An electron and a repulsive charge in a spherical cavity: Temple and Lehmann bounds

In effective atomic units, H = −½∇² + 1/r acts in the 3D continuum region r < 8, with ψ = 0 at r = 8. Enclose E, the lowest level with ℓ = 1. Levels are counted within that sector.

Bounds, including intermediate ones, are rounded outwards (lower ones down, upper ones up). Gaps and percentages come from the printed numbers.

If E < ρ ≤ E₂, the second level, then (H − E)(H − ρ) ≥ 0. That gives Temple's E ≥ ⟨H⟩ − variance/(ρ − ⟨H⟩) whenever ⟨H⟩ < ρ. Since 1/r ≥ 0.125, and the second level without it is at least 0.4662, E₂ ≥ 0.5912. Rounding down, take ρ = 0.59.

Put r = 8x and write the radial function as r f(x). On 0 < x < 1,
  Hf = [−x f″ − 4f′ + 16f]/(128x).
The measure is x⁴ dx, and f needs f(1) = 0. The first three basis functions are
  f₁ = 1 − x,  Hf₁ = (5/32)/x − 1/8
  f₂ = x − x²,  Hf₂ = −(1/32)/x + 13/64 − (1/8)x
  f₃ = x² − x³,  Hf₃ = −5/64 + (17/64)x − (1/8)x²
i, j | ⟨fᵢ, fⱼ⟩ | ⟨fᵢ, Hfⱼ⟩ | ⟨Hfᵢ, Hfⱼ⟩
1, 1 | 1/105 | 7/1920 | 23/15360
1, 2 | 1/168 | 1/448 | 37/40960
2, 2 | 1/252 | 1/640 | 79/107520
1, 3 | 1/252 | 1/672 | 37/57344
2, 3 | 1/360 | 37/32256 | 271/430080
3, 3 | 1/495 | 73/80640 | 157/258048

Alone, f₁ has ⟨H⟩ = 49/128 ≈ 0.38281 and variance 0.010681. Subtracting 0.010681/0.20719 ≈ 0.05155 gives E ≥ 0.3312.
The 2×2 secular equation 1280ε² − 1504ε + 387 = 0 has roots 0.38059 and 0.79442 (rounded up), so E ≤ 0.38059. Lehmann's vector, which maximizes the Temple bound, is near
  f = 4f₁ − f₂ = 4 − 5x + x²,
  Hf = (21/32)/x − 45/64 + (1/8)x,
with ⟨H⟩ = 1695/4384 ≈ 0.3866 and variance 0.01116. Subtracting 0.01116/0.2034 ≈ 0.0549 gives E ≥ 0.3317.
The 3×3 secular equation 262144ε³ − 681984ε² + 516864ε − 111639 = 0 has roots 0.37410, 0.79435 and 1.4332 (rounded up), so E ≤ 0.37410. Lehmann's vector is near
  f = 4f₂ − 3f₃ = 4x − 7x² + 3x³,
  Hf = −(1/8)/x + 67/64 − (83/64)x + (3/8)x²,
with ⟨H⟩ = 4983/13312 ≈ 0.37432 and variance 4.080e-4. Subtracting 4.080e-4/0.2157 ≈ 0.00189 gives E ≥ 0.37243.

More polynomials close the gap, which is given relative to Δ = E₂ − E ≈ 0.372:
functions | Ritz upper | Temple with Ritz's vector | Lehmann lower | gap/Δ | seconds
1 | 0.383 | 0.331 | 0.331 | 0.14 | 0.001
2 | 0.381 | 0.320 | 0.332 | 0.13 | 0.002
3 | 0.3741 | 0.3714 | 0.3725 | 0.0043 | 0.003
4 | 0.37388 | 0.37266 | 0.37333 | 0.0015 | 0.003
6 | 0.3738336 | 0.3738289 | 0.3738317 | 5.1e-6 | 0.006
8 | 0.3738335276 | 0.3738335227 | 0.3738335259 | 4.6e-9 | 0.009

The lower bound that each floor gives, with three functions (the last is min Hψ/ψ for a polynomial with one node):
floor | ρ | Lehmann
potential's minimum | 0.5912 | 0.37258
local energy | 0.745 | 0.37355
At ρ = 0.59, raising the lower bound from 0.3725 to 0.3738335259 closes 83% of the 3-function gap.

Local-energy bounds on the lowest level at four values of ℓ:
ℓ | lower | upper
0 | 0.32506 | 0.32507
1 | 0.37383 | 0.37384
2 | 0.45734 | 0.45735
3 | 0.56770 | 0.56771
So E lies above the lowest level of ℓ = 0, and below every level of ℓ = 2 and 3.